Order of two Bloch levels at A in a hexagonal lattice with space group P321

A particle in the infinite continuum has H = −∇² + V, with

V = 0.05 C₁ − 0.05 C₂ + 0.05 C₃
C₁ = cos z
C₂ = cos(x + z) + cos(y − z) + cos(x − y − z)
C₃ = sin(2x − y) − sin(x − 2y) − sin(x + y)

The coordinates are the phases bᵢ·r of the cell's reciprocal basis, so ∇² = ∂x² + ∂x∂y + ∂y² + 0.25∂z², with energies in units of ħ²b₁²/2m. Reciprocal vectors G = (h, j, l) have integer entries, and |G|² = h² + hj + j² + 0.25l².

At Bloch vector k = (0, 0, 1/2), sector A is even under (x, y, z) → (−x, −x + y, −z) and (−x + y, −x, z). Sector B is even under (−x + y, −x, z), and odd under (−x, −x + y, −z). Bound their lowest levels, E_A and E_B, and Δ = E_B − E_A.

Bounds are rounded outwards (lower ones down, upper ones up), and each term in a sum's upper bound is rounded up. Percentages, and bounds on Δ for this V, come from the printed numbers.

Term by term V ≥ −(0.05×1 + 0.05×3 + 0.05×3) = −0.35, and subdividing the cell proves V ≥ v = −0.192.

Sector A has symmetrized waves of kinetic energy 0.0625, 0.5625, 1.0625, …, of which five are needed.

function | kinetic energy t | mean square
f₁ = cos(z/2) | 0.0625 | 1/2
f₂ = cos(3z/2) | 0.5625 | 1/2
f₃ = cos(x + z/2) + cos(y − z/2) + cos(x − y − z/2) | 1.0625 | 3/2
f₄ = cos(x + 3z/2) + cos(y − 3z/2) + cos(x − y − 3z/2) | 1.5625 | 3/2
f₅ = [sin(2x − y) − sin(x − 2y) − sin(x + y)] cos(z/2) | 3.0625 | 3/4

C₁f₁ = (1/2) f₁ + (1/2) f₂
C₂f₁ = (1/2) f₃ + (1/2) f₄
C₃f₁ = f₅
Vf₁ = 0.025 f₁ + 0.025 f₂ − 0.025 f₃ − 0.025 f₄ + 0.05 f₅

So f₁ has energy θ = 0.0625 + 0.025 = 0.0875, and squared couplings (after normalization) w₂ = 0.025² = 0.000625, w₃ = 0.025²×3 = 0.001875, w₄ = 0.025²×3 = 0.001875 and w₅ = 0.05²×(3/2) = 0.00375. Orthogonal to f₁, H ≥ t + v ≥ 0.5625 − 0.192 = 0.3705. By the Schur complement, any E below 0.3705 with Σ w/(t + v − E) ≤ θ − E is a lower bound. At E = 0.0801 the sum is 0.000625/0.2904 + 0.001875/0.7904 + 0.001875/1.2904 + 0.00375/2.7904 ≤ 0.00216 + 0.00238 + 0.00146 + 0.00135 = 0.00735, and θ − E = 0.0074, so E_A ≥ 0.0801. Temple's inequality, with variance Σw = 0.008125 and the second level at least 0.3705, gives 0.0875 − 0.008125/0.283 ≥ 0.0587. V averages 0 in f₃, so f₁ + u f₃ has energy (0.0875 − 0.15 u + 3.1875 u²)/(1 + 3 u²), and u = 0.026 gives E_A ≤ 0.0856.

Sector B starts at t = 0.0625, 0.5625, 1.0625, …, of which five are needed.

function | t | mean square
g₁ = sin(z/2) | 0.0625 | 1/2
g₂ = sin(3z/2) | 0.5625 | 1/2
g₃ = sin(x + z/2) − sin(y − z/2) − sin(x − y − z/2) | 1.0625 | 3/2
g₄ = sin(x + 3z/2) − sin(y − 3z/2) − sin(x − y − 3z/2) | 1.5625 | 3/2
g₅ = [sin(2x − y) − sin(x − 2y) − sin(x + y)] sin(z/2) | 3.0625 | 3/4

C₁g₁ = −(1/2) g₁ + (1/2) g₂
C₂g₁ = −(1/2) g₃ + (1/2) g₄
C₃g₁ = g₅
Vg₁ = −0.025 g₁ + 0.025 g₂ + 0.025 g₃ − 0.025 g₄ + 0.05 g₅

Here θ = 0.0625 − 0.025 = 0.0375, and w₂ = 0.025² = 0.000625, w₃ = 0.025²×3 = 0.001875, w₄ = 0.025²×3 = 0.001875 and w₅ = 0.05²×(3/2) = 0.00375. E must stay below 0.5625 − 0.192 = 0.3705. At E = 0.0306 the sum is 0.000625/0.3399 + 0.001875/0.8399 + 0.001875/1.3399 + 0.00375/2.8399 ≤ 0.00184 + 0.00224 + 0.00140 + 0.00133 = 0.00681, and θ − E = 0.0069, so E_B ≥ 0.0306. Temple's inequality, with variance Σw = 0.008125, gives 0.0375 − 0.008125/0.333 ≥ 0.0131. V averages 0 in g₃, so g₁ + u g₃ has energy (0.0375 + 0.15 u + 3.1875 u²)/(1 + 3 u²), and u = −0.024 gives E_B ≤ 0.0357.

So far −0.055 ≤ Δ ≤ −0.0444, which already puts B lower. Now let P project on a sector's n functions of least kinetic energy, listed above or not. Ritz's upper bound ignores the rest. Schur's lower bound keeps the couplings to them, but lowers V to −0.192 among them. Aronszajn's lowers W = V + 0.192 ≥ 0 to WP(PWP)⁻¹PW, and also bounds the second level, which Temple's inequality needs.

sector | n | Ritz (upper) | Schur | Aronszajn | Temple | (upper − best lower)/splitting | time
A | 1 | 0.0875 | 0.0801 | 0.0804 | 0.0592 | 14% | 5 ms
A | 4 | 0.0843 | 0.0815 | 0.0815 | 0.0725 | 5.6% | 4 ms
A | 9 | 0.0831 | 0.0817 | 0.0817 | 0.0751 | 2.8% | 5 ms
A | 22 | 0.0818110 | 0.0818097 | 0.0818097 | 0.0817934 | 0.0026% | 6 ms
A | 52 | 0.08180984 | 0.08180980 | 0.08180980 | 0.08180927 | 8.0×10⁻⁵% | 10 ms
B | 1 | 0.0375 | 0.0307 | 0.0309 | 0.0134 | 13% | 5 ms
B | 4 | 0.0345 | 0.0316 | 0.0317 | 0.0235 | 5.6% | 5 ms
B | 9 | 0.0332 | 0.0318 | 0.0318 | 0.0260 | 2.8% | 5 ms
B | 22 | 0.0319483 | 0.0319471 | 0.0319471 | 0.0319325 | 0.0024% | 6 ms
B | 52 | 0.03194718 | 0.03194715 | 0.03194715 | 0.03194667 | 6.0×10⁻⁵% | 12 ms

Hence −0.04986269 ≤ Δ ≤ −0.04986262, and B is lower. Among all the levels at this k (uncertified), E_A is band 2 and E_B is band 1.

First-order perturbation theory gives Δ = −0.05. Second order gives 0.0875 − 0.000625/0.5 − 0.001875/1 − 0.001875/1.5 − 0.00375/3 ≈ 0.081875 for A, which is provably too high, by about 0.13% of |Δ|. For B it gives 0.0375 − 0.000625/0.5 − 0.001875/1 − 0.001875/1.5 − 0.00375/3 ≈ 0.031875, which is provably too low, by about 0.14% of |Δ|.

By Hellmann–Feynman, ⟨C⟩ is a level's slope in that term's amplitude. The means in the converged states are uncertified, and the last column is proved.

term | mean in f₁ | in state A | in g₁ | in state B | Δ without the term
C₁ | 1/2 | 0.45 | −1/2 | −0.55 | [−0.000001, 0.000001]
C₂ | 0 | 0.13 | 0 | 0.12 | [−0.0499, −0.0498]
C₃ | 0 | −0.05 | 0 | −0.05 | [−0.0499, −0.0498]